Order of two Bloch levels at Γ in a body-centred tetragonal lattice with space group I4₁md

A particle in the infinite continuum has H = −∇² + V, with

V = −0.8 C₁ − 0.3 C₂
C₁ = cos x cos z − cos y sin z
C₂ = cos 2x sin 2z − cos 2y sin 2z

The coordinates are the phases bᵢ·r of the conventional cell's reciprocal basis, so ∇² = ∂x² + ∂y² + 1.5∂z², with energies in units of ħ²b₁²/2m. Reciprocal vectors G = (h, j, l) have integer entries with h + j + l even, and |G|² = h² + j² + 1.5l².

At Bloch vector k = (0, 0, 0), sector A is even under (x, y, z) → (−x, y, z), and odd under (y, x + π, z + π/2). Sector B is odd under (−x, y, z) and (y, x + π, z + π/2). Bound their lowest levels, E_A and E_B, and Δ = E_B − E_A.

Bounds and percentage ranges are rounded outwards (lower limits down, upper ones up). Percentages and bounds on Δ come from the printed numbers.

Term by term V ≥ −(0.8×2 + 0.3×2) = −2.2, and subdividing the cell proves V ≥ v = −1.32.

Sector A has symmetrized waves of kinetic energy 2, 2.5, 2.5, …, of which twelve are needed.

function | kinetic energy t | mean square
f₁ = cos x cos y | 2 | 1/4
f₂ = cos x cos z + cos y sin z | 2.5 | 1/2
f₃ = cos x sin z − cos y cos z | 2.5 | 1/2
f₄ = sin 2z | 6 | 1/2
f₅ = cos 2x cos y cos z − cos x cos 2y sin z | 6.5 | 1/4
f₆ = cos 2x cos y sin z + cos x cos 2y cos z | 6.5 | 1/4
f₇ = cos 2x sin 2z + cos 2y sin 2z | 10 | 1/2
f₈ = cos 3x cos z + cos 3y sin z | 10.5 | 1/2
f₉ = cos x cos 3z − cos y sin 3z | 14.5 | 1/2
f₁₀ = cos 3x cos y sin 2z − cos x cos 3y sin 2z | 16 | 1/4
f₁₁ = cos 2x cos y sin 3z − cos x cos 2y cos 3z | 18.5 | 1/4
f₁₂ = cos 3x cos 3z − cos 3y sin 3z | 22.5 | 1/2

C₁f₁ = −(1/2) f₃ + (1/2) f₅
C₂f₁ = (1/2) f₁₀
Vf₁ = 0.4 f₃ − 0.4 f₅ − 0.15 f₁₀
C₁f₃ = −f₁ + (1/2) f₄ + (1/4) f₇
C₂f₃ = (1/4) f₂ − (1/2) f₆ + (1/4) f₈ − (1/4) f₉ − (1/2) f₁₁ − (1/4) f₁₂
Vf₃ = 0.8 f₁ − 0.075 f₂ − 0.4 f₄ + 0.15 f₆ − 0.2 f₇ − 0.075 f₈ + 0.075 f₉ + 0.15 f₁₁ + 0.075 f₁₂

So f₁ has energy θ = 2, and squared couplings (after normalization) w₃ = 0.4²×2 = 0.32, w₅ = 0.4² = 0.16 and w₁₀ = 0.15² = 0.0225. Orthogonal to f₁ and f₃, H ≥ t + v ≥ 2.5 − 1.32 = 1.18. So E = 1.17 is a lower bound if the Schur complement of H − E on f₁ and f₃ is nonnegative. Each other function lowers that by at most the product of its couplings over t + v − E, which leaves 1/4 × [[a, b], [b, c]], with
a = 0.83 − 0.16/4.01 − 0.0225/13.51 ≥ 0.788
c = 2.66 − 0.01125/0.01 − 0.32/3.51 − 0.0225/4.01 − 0.08/7.51 − 0.01125/8.01 − 0.01125/12.01 − 0.0225/16.01 − 0.01125/20.01 ≥ 1.423
b = 0.8
As a > 0 and ac ≥ b², E_A ≥ 1.17. From above, f₁ + u f₃ has energy (2 + 1.6 u + 5 u²)/(1 + 2 u²), and u = −0.46 gives E_A ≤ 1.64.

Sector B starts at t = 2, 6.5, 6.5, …, of which twelve are needed.

function | t | mean square
g₁ = sin x sin y | 2 | 1/4
g₂ = sin 2x sin y cos z − sin x sin 2y sin z | 6.5 | 1/4
g₃ = sin 2x sin y sin z + sin x sin 2y cos z | 6.5 | 1/4
g₄ = sin 3x sin y + sin x sin 3y | 10 | 1/2
g₅ = sin 2x sin 2y sin 2z | 14 | 1/8
g₆ = sin 3x sin 2y cos z + sin 2x sin 3y sin z | 14.5 | 1/4
g₇ = sin 3x sin y cos 2z − sin x sin 3y cos 2z | 16 | 1/4
g₈ = sin 3x sin y sin 2z − sin x sin 3y sin 2z | 16 | 1/4
g₉ = sin 4x sin y sin z + sin x sin 4y cos z | 18.5 | 1/4
g₁₀ = sin 2x sin y sin 3z − sin x sin 2y cos 3z | 18.5 | 1/4
g₁₁ = sin 3x sin 2y cos 3z − sin 2x sin 3y sin 3z | 26.5 | 1/4
g₁₂ = sin 4x sin y sin 3z − sin x sin 4y cos 3z | 30.5 | 1/4

C₁g₁ = (1/2) g₂
C₂g₁ = (1/2) g₈
Vg₁ = −0.4 g₂ − 0.15 g₈
C₁g₂ = (1/2) g₁ + (1/4) g₄ − (1/2) g₅ + (1/4) g₇
C₂g₂ = (1/4) g₃ − (1/4) g₆ + (1/4) g₉ + (1/4) g₁₀ + (1/4) g₁₁ + (1/4) g₁₂
Vg₂ = −0.4 g₁ − 0.075 g₃ − 0.2 g₄ + 0.4 g₅ + 0.075 g₆ − 0.2 g₇ − 0.075 g₉ − 0.075 g₁₀ − 0.075 g₁₁ − 0.075 g₁₂

Here θ = 2, and w₂ = 0.4² = 0.16 and w₈ = 0.15² = 0.0225. Keeping g₁ and g₂, with E = 1.9627 below 6.5 − 1.32:
a = 0.0373 − 0.0225/12.7173 ≥ 0.03553
c = 4.5373 − 0.005625/3.2173 − 0.08/6.7173 − 0.08/10.7173 − 0.005625/11.2173 − 0.04/12.7173 − 0.01125/15.2173 − 0.005625/23.2173 − 0.005625/27.2173 ≥ 4.51134
b = −0.4
As a > 0 and ac ≥ b², E_B ≥ 1.9627. From above, g₁ + u g₂ has energy (2 − 0.8 u + 6.5 u²)/(1 + u²), and u = 0.088 gives E_B ≤ 1.9648.

So far 0.3227 ≤ Δ ≤ 0.7948, which already puts A lower. Now let P project on a sector's n functions of least kinetic energy, listed above or not. Ritz's upper bound ignores the rest. Schur's lower bound keeps the couplings to them, but lowers V to −1.32 among them. Aronszajn's lowers W = V + 1.32 ≥ 0 to WP(PWP)⁻¹PW, and also bounds the second level, which Temple's inequality needs.

sector | n | Ritz (upper) | Schur | Aronszajn | Temple | (upper − best lower)/splitting | time
A | 1 | 2.00 | 0.88 | 1.07 | no bound | 251% | 5 ms
A | 3 | 1.630 | 1.579 | 1.582 | 1.321 | 13% | 5 ms
A | 8 | 1.5957 | 1.5912 | 1.5913 | 1.5424 | 1.2% | 5 ms
A | 19 | 1.5932 | 1.5916 | 1.5916 | 1.5661 | 0.43% | 7 ms
A | 43 | 1.5917629 | 1.5917574 | 1.5917575 | 1.5915858 | 0.0015% | 10 ms
B | 1 | 2.000 | 1.948 | 1.950 | 1.942 | 13% | 4 ms
B | 3 | 1.9648 | 1.9627 | 1.9627 | 1.9592 | 0.57% | 4 ms
B | 8 | 1.9646 | 1.9627 | 1.9627 | 1.9594 | 0.51% | 5 ms
B | 21 | 1.9629399 | 1.9629335 | 1.9629336 | 1.9629045 | 0.0017% | 6 ms

Hence 0.3711707 ≤ Δ ≤ 0.3711824, and A is lower. Among all the levels at this k (uncertified), E_A is band 2 and E_B is band 5.

First-order perturbation theory gives Δ = 0, missing the splitting. Second order gives 2 − 0.32/0.5 − 0.16/4.5 − 0.0225/14 ≈ 1.3228373 for A, which is provably too low, by about 72% of |Δ|. For B it gives 2 − 0.16/4.5 − 0.0225/14 ≈ 1.9628373, which is provably too low, by 0.025% to 0.028% of |Δ|.

Against E_A ≈ 1.591758 (from a more precise calculation), at n = 8 the Ritz value, 1.595606, is 0.003848 too high and the Schur bound, 1.591259, is 0.000499 too low. The omitted part of the state has mean kinetic energy 12 and mean potential −0.2 (uncertified), where the bound assumes −1.32. Giving every omitted function the least of their kinetic energies, 10, makes the Schur bound 1.589692, which multiplies its error by 4.1. Using the floor −2.2 instead makes the Schur bound 1.590764, which multiplies its error by 2.0.